Cutting a C₁₇H₁₃ radical with three hexagons into fragments: lower bounds in the Hubbard model

The molecule is C₁₇H₁₃, with the SMILES [CH2]c1cc2ccccc2c2c(C=C)cccc12. Its 17 carbons, numbered in that order, have one π orbital each, and the 19 bonds are 1–2–…–13, 14–15–16–17, 2–17, 4–9, 10–17 and 11–14. The Hamiltonian is H = −t Σ hᵢⱼ + U Σ nᵢ↑nᵢ↓, where hᵢⱼ = Σσ (c†ᵢσ cⱼσ + h.c.) hops along a bond. Here t = 1 and U = 8, so energies are in units of t.

We bound E₀, the lowest energy of this finite lattice model with 17 π electrons, using interacting pieces of at most six atoms.

Bounds are rounded outwards (lower ones down, upper ones up). Gaps and percentages come from the printed numbers.

From above, the best determinant found gives −4.648 and a matrix-product state of bond dimension 200 gives E₀ ≤ −6.008, with a hopping energy of −11.5. For a lower bound, put xᵢ = nᵢ − 1 and qᵢ = xᵢ²/2. Since Σxᵢ = 0, the on-site terms equal 8Σqᵢ. If H is cut into pieces, E₀ is at least the sum of their lowest eigenvalues, each taken over all electron numbers N and spins S (Anderson's bound).

Start with the bonds. Each term is shared equally among those of the 19 pieces that contain it. Like pieces share a row.

piece | how many | N, S | energy ≥
−h₁₂ + 8q₁ + (8/3)q₂ | 1 | 2, 0 | −0.6667
−h₂₃ + (8/3)q₂ + 4q₃ | 7 | 2, 0 | −0.9368
−h₂,₁₇ + (8/3)(q₂ + q₁₇) | 5 | 2, 0 | −1.0704
−h₅₆ + 4(q₅ + q₆) | 5 | 2, 0 | −0.8285
−h₁₂,₁₃ + 4q₁₂ + 8q₁₃ | 1 | 2, 0 | −0.6056

So E₀ ≥ −0.6667 − 7×0.9368 − 5×1.0704 − 5×0.8285 − 0.6056 = −17.3244. The pieces' ground states disagree: ⟨q₂⟩ is 0.050 in {1, 2} but 0.111 in {2, 17} (the trial state has 0.049). Moving a little of a term to the piece where it contributes the higher energy raises the sum.

The next table tunes the shares, then adds a free-electron piece that spans the whole graph (its minimum is −Σ|one-electron levels|), and then lets overlapping pieces trade terms Sᵢ·Sⱼ, xᵢxⱼ and longer hops that cancel in the sum. A piece that lies inside a larger one is dropped. A linking piece is a bond that those rings miss, with its neighbours if that makes at most six.

pieces | how many | atoms in each | equal | tuned | free piece | trades | gap/hopping energy | seconds
bonds | 19 | 2 | −17.33 | −17.00 | −15.33 | −15.33 | 81% | 3.3
stars (an atom and its neighbours) | 15 | 3–4 | −9.60 | −7.54 | −7.54 | −7.47 | 13% | 5.4
connected triples | 27 | 3 | −10.76 | −9.02 | −9.02 | −8.95 | 26% | 11
hexagons with linking pieces | 5 | 4–6 | −8.28 | −7.63 | −7.63 | −7.54 | 13% | 14
connected sets of four | 45 | 4 | −10.49 | −7.28 | −7.28 | −7.04 | 9.0% | 93
bonds with all their neighbours | 17 | 4–6 | −9.17 | −6.90 | −6.90 | −6.71 | 6.1% | 66

For the bonds with all their neighbours, the three steps remove 72%, 0% and 6% of the equal shares' gap. The stars end above the hexagons with linking pieces, although the latter have up to six atoms.

Here is a whole certificate on the stars, with the shares from the column “tuned” rounded. A piece's slack is its mean in the trial state less its bound.

piece | copies | N, S | energy ≥ | slack
−h₁₂ − 0.7h₂₃ − 0.6h₂,₁₇ + 8q₁ + 7.7q₂ + 1.6q₃ − 0.1q₁₇ | 1 | 4, 1 | −0.857 | 0.103
−0.3(h₂₃ + h₃₄) + 0.4q₂ + 4.3q₃ | 1 | 3, 1/2 | −0.257 | 0.082
−0.4h₂,₁₇ − 0.5h₁₀,₁₇ − 0.6h₁₆,₁₇ − 0.1q₂ + 0.4q₁₀ + 1.3q₁₆ + 7.8q₁₇ | 1 | 3, 1/2 or 5, 1/2 | −0.559 | 0.159
−0.7(h₃₄ + h₄₅) − 0.5h₄₉ + 2.1q₃ + 8.2q₄ + 1.3q₅ − 0.1q₉ | 1 | 3, 1/2 or 5, 1/2 | −0.728 | 0.172
−0.3h₄₅ − 0.4h₅₆ − 0.1q₄ + 5.2q₅ + 0.9q₆ | 1 | 2, 0 or 4, 0 | −0.298 | 0.080
−0.5(h₄₉ + h₉,₁₀) − 0.7h₈₉ − 0.1q₄ + 1.5q₈ + 7.9q₉ + 0.4q₁₀ | 1 | 4, 1 | −0.674 | 0.184
−0.6h₅₆ − 0.5h₆₇ + 1.5q₅ + 7.2q₆ − 0.1q₇ | 1 | 3, 1/2 | −0.467 | 0.081
−0.5h₆₇ − 0.6h₇₈ − 0.1q₆ + 7.2q₇ + 1.4q₈ | 1 | 3, 1/2 | −0.472 | 0.089
−0.4h₇₈ − 0.3h₈₉ + 0.9q₇ + 5.1q₈ − 0.1q₉ | 1 | 2, 0 or 4, 0 | −0.302 | 0.078
−0.5(h₉,₁₀ + h₁₀,₁₁ + h₁₀,₁₇) + 0.3q₉ + 7.2q₁₀ + 0.6q₁₁ + 0.4q₁₇ | 1 | 4, 1 | −0.586 | 0.174
−0.5h₁₀,₁₁ − 0.4h₁₁,₁₂ − 0.6h₁₁,₁₄ + 7.6q₁₁ + 0.6q₁₂ + 1.3q₁₄ | 1 | 4, 1 | −0.547 | 0.142
−0.6h₁₁,₁₂ − h₁₂,₁₃ − 0.1q₁₁ + 7.4q₁₂ + 8q₁₃ | 1 | 3, 1/2 | −0.649 | 0.024
−0.4h₁₁,₁₄ − 0.5h₁₄,₁₅ − 0.1q₁₁ + 6q₁₄ + 0.9q₁₅ | 1 | 2, 0 or 4, 0 | −0.404 | 0.092
−0.5(h₁₄,₁₅ + h₁₅,₁₆) + 0.7q₁₄ + 6.2q₁₅ + 0.9q₁₆ | 1 | 3, 1/2 | −0.427 | 0.080
−0.5h₁₅,₁₆ − 0.4h₁₆,₁₇ + 0.9q₁₅ + 5.8q₁₆ − 0.1q₁₇ | 1 | 2, 0 or 4, 0 | −0.414 | 0.092

So E₀ ≥ −0.857 − 0.257 − 0.559 − 0.728 − 0.298 − 0.674 − 0.467 − 0.472 − 0.302 − 0.586 − 0.547 − 0.649 − 0.404 − 0.427 − 0.414 = −7.641. The slacks add up to 1.632, which is this certificate's gap up to rounding, and 11% of that lies in the piece on {4, 8, 9, 10}. The best entry in the table of all the cuts gives −6.71 ≤ E₀ ≤ −6.008.